Three electrons on a ring with a barrier

Three electrons (ħ = m = 1) move in the continuum on a ring of circumference 10, with −5 ≤ x ≤ 5, in the potential v(x) = 0.2χ[−0.25, 0.25], where χ is 1 on its interval and 0 elsewhere. They have the softened Coulomb repulsion w(r) = 1/√(r² + 0.0625) along the chord r = (10/π)|sin(πΔx/10)|. E is the lowest doublet without flux. What does a flux Φ of half a quantum do?

Bounds, including those on w and one-electron levels, are rounded outwards (lower ones down, upper ones up). Gaps come from the printed numbers.

The lowest one-electron levels are:
Φ | orbital | free wavenumber | energy to first order in v | certified at least
0 | 1 | 0 | 0 + 0.010 | 0.008
0 | 2, 3 | ±(1/5)π | 0.197 + 0.010 ± 0.010 | 0.197, 0.216
0 | 4, 5 | ±(2/5)π | 0.790 + 0.010 ± 0.009 | 0.790, 0.809
½ | 1, 2 | ±(1/10)π | 0.049 + 0.010 ± 0.010 | 0.049, 0.067
½ | 3, 4 | ±(3/10)π | 0.444 + 0.010 ± 0.010 | 0.444, 0.463
Dropping w gives E ≥ 2 × 0.008 + 0.197 = 0.213, and w ≥ w(10/π) ≥ 0.313 for each of three pairs raises that to 1.152.

A preliminary trial state gives E ≤ 1.74. Bazley's inequality w ≥ P[P(w + c)⁻¹P]⁻¹P − c holds for any projection P and shift c > 0. If P keeps the orbital products with energy under the cutoff 1.74 + 3c, all others stay at or above 1.74, and a finite matrix gives the bound. Projected singly, the pairs in the orbitals (1,1,2), even or odd under exchange, would trade means for harmonic means:
pair | number | ⟨w⟩ | 1/⟨1/(w + 0.15)⟩ − 0.15
(1,1) even | 1 | 0.792 | 0.517
(1,2) odd | 1.5 | 0.790 − 0.397 ≈ 0.393 | 0.372
(1,2) even | 0.5 | 0.790 + 0.397 ≈ 1.187 | 0.769
First order is about 0.213 + 0.792 + 1.5 × 0.393 + 0.5 × 1.187 ≈ 2.188. The cutoff 2.19 keeps 49 doublets and gives 1.712. The best trial state's main configurations in the first eight orbitals have these uncertified weights.
orbitals | energy | in that matrix's lowest state | in the best trial state
(1,1,2) | 2 × 0.008 + 0.197 = 0.213 | 0.7202 | 0.6820
(2,3,3) | 0.197 + 2 × 0.216 = 0.629 | 0.1606 | 0.1693
(1,2,5) | 0.008 + 0.197 + 0.809 = 1.014 | 0.0503 | 0.0602
(1,3,4) | 0.008 + 0.216 + 0.790 = 1.014 | 0.0498 | 0.0597
(1,2,3) | 0.008 + 0.197 + 0.216 = 0.421 | 0.0070 | 0.0071
(3,4,5) | 0.216 + 0.790 + 0.809 = 1.815 | 0.0035 | 0.0052
(2,4,4) | 0.197 + 2 × 0.790 = 1.777 | 0.0034 | 0.0050
all others | – | 0.0052 | 0.0115

Rayleigh–Ritz gives upper bounds, and gaps are relative to w's effect, 1.52.
c | cutoff | states | lower | upper | gap | time
0.15 | 2.19 | 49 | 1.712 | 1.743 | 2.0% | 90 ms
0.7 | 3.84 | 120 | 1.7234 | 1.7319 | 0.56% | 0.11 s
2 | 7.74 | 338 | 1.7274 | 1.7303 | 0.19% | 0.23 s
5 | 16.74 | 1076 | 1.72898 | 1.72960 | 0.041% | 1.4 s
So 1.72898 ≤ E ≤ 1.72960. The trial state has ⟨Σw⟩ ≈ 1.31 and largest natural occupations 1.510, 0.933, 0.413, 0.076.

The same method encloses the other states.
state | bound without w | main orbitals and weight | lower | upper | minus E
lowest quartet at Φ = 0 | 0.421 | (1,2,3), 98% | 1.701847 | 1.701896 | [−0.027753, −0.027084]
lowest doublet at Φ = ½ | 0.165 | (1,1,2), 67% | 1.68077 | 1.68138 | [−0.04883, −0.04760]
lowest quartet at Φ = ½ | 0.560 | (1,2,3), 98% | 1.837794 | 1.837842 | [0.108194, 0.108862]
The flux lowers the ground state by between 0.020467 and 0.021126. The ground state is a quartet at Φ = 0 and a doublet at Φ = ½.

Other repulsions give:
w | ground state at Φ = 0 | at Φ = ½ | shift
0.1/√(r² + 0.0625) | doublet [0.40405, 0.40438] | doublet [0.35638, 0.35672] | [−0.04800, −0.04733]
0.25/√(r² + 0.0625) | doublet [0.6616, 0.6628] | doublet [0.6143, 0.6155] | [−0.0485, −0.0461]
0.5/√(r² + 0.0625) | doublet [1.0445, 1.0465] | doublet [0.9970, 0.9989] | [−0.0495, −0.0456]
1.5/√(r² + 0.0625) | quartet [2.32278, 2.32305] | doublet [2.32013, 2.32109] | [−0.00292, −0.00169]